Temple's bound with a proved gap for a 10-site piece of the triangular lattice in the Hubbard model

The sites, with one orbital each, lie on a triangular grid:

   1       2
 3   4   5   6
   7   8
     9  10

The 16 nearest-neighbour bonds are 3–4–5–6, 7–8–9–10, 1–3, 1–4, 2–5, 2–6, 3–7, 4–7, 4–8, 5–8, 7–9 and 8–10. The Hamiltonian is H = −Σ tᵢⱼhᵢⱼ + U Σ nᵢ↑nᵢ↓, where hᵢⱼ = Σσ (c†ᵢσ cⱼσ + h.c.) hops along a bond. The hopping tᵢⱼ is 1.5 on 1–4 and 8–10, and 1 on the other bonds, with U = 3.

With five electrons and total spin 1/2, this finite lattice model has 3,300 multiplets, with energies E₀ ≤ E₁ ≤ …. We bound E₀ from both sides, using only products of the Hamiltonian with vectors.

Bounds are rounded outwards: lower ones (including Temple's ρ) down, and upper ones (the mean energies) up. Differences and percentages come from the printed numbers.

Temple's inequality says that a state with mean energy m and variance σ² gives E₀ ≥ m − σ²/(ρ − m), provided that m < ρ ≤ E₁. It follows from ⟨(H − E₀)(H − ρ)⟩ ≥ 0. A Ritz value for E₁ is an upper bound, so it can't serve as ρ. But the repulsion is positive, so no level Eⱼ falls as U grows, and at U = 0 all are known. The one-electron levels are −3.8834, −2.0415, −1.9654, −0.1640, 0.2351, 0.9263, 1, 1.4771, 2.1152 and 2.3005. Listing their occupations from the lowest up, the free doublets begin:

level | occupations | energy
E₀ | 221 | −13.8152
E₁ | 212 | −13.7391
E₂ | 2201 | −12.0138
E₃–E₄ | 2111 | −11.9377
E₅ | 122 | −11.8972

The free E₁ gives ρ = −13.740, but at U = 3 the best trial state has m = −12.414266, which is above it. So start from E₂ ≥ −12.014 and raise U in steps, with the start and the steps planned from the numerical low spectrum up to the final U. Eⱼ ≥ x means that at most j levels lie below x, so finding i of them in a window under x leaves at most j − i below the window, there and at all larger U. Residuals verify each value to 10⁻⁴ (0.01 s in all, without the planning).

U | known | eigenvalues found below that | conclusion
3 | E₂ ≥ −12.014 | −12.3244 | E₁ ≥ −12.325

So ρ = −12.325 is valid at U = 3. The trial states are Lanczos vectors grown from the free ground doublet, which has Σ⟨nᵢ↑nᵢ↓⟩ = 2×0.0799 + 2×0.0032 + 2×0.0668 + 2×0.1227 + 0.0316 + 0.0299 = 0.6067, and so m ≈ −13.8152 + 3×0.6067. The tridiagonal matrix begins with −11.99, −2.82, 0.33, 1.12, −1.32 on its diagonal and 1.90, 3.05, 5.98, 5.12 beside it. Lehmann's bound is Temple's for the vector of the same Krylov space that makes it highest. Widths are shares of the 0.419 that m gains in all.

Lanczos steps | m ≥ E₀ | σ² | ρ − m | Temple | width | Lehmann | width
0 | −11.995 | 3.60 | −0.330 | no bound | – | no bound | –
1 | −12.372 | 0.352 | 0.047 | −19.9 | 1797% | −19.5 | 1701%
2 | −12.402 | 0.0898 | 0.077 | −13.57 | 279% | −13.33 | 221%
3 | −12.4106 | 0.0212 | 0.0856 | −12.66 | 60% | −12.61 | 48%
4 | −12.413 | 0.00743 | 0.088 | −12.498 | 20% | −12.471 | 14%
6 | −12.4141 | 0.000814 | 0.0891 | −12.4233 | 2.2% | −12.4202 | 1.5%
8 | −12.41425 | 0.000091 | 0.08925 | −12.4153 | 0.25% | −12.41497 | 0.17%
10 | −12.414266 | 0.0000080 | 0.089266 | −12.414356 | 0.021% | −12.414329 | 0.015%

Taking E₀ ≈ −12.414266, after three steps the upper bound is off by 0.0037 and Temple's by 0.25. The inequality allows the admixed states to sit at ρ, 0.0893 above E₀, while their typical excitation energy σ²/(m − E₀) is 0.0212/0.0037 ≈ 5.7. Temple's last bound is −12.414356, and Lehmann's best gives −12.414329 ≤ E₀ ≤ −12.414266. This doublet is nondegenerate, with the next at least 0.089266 higher.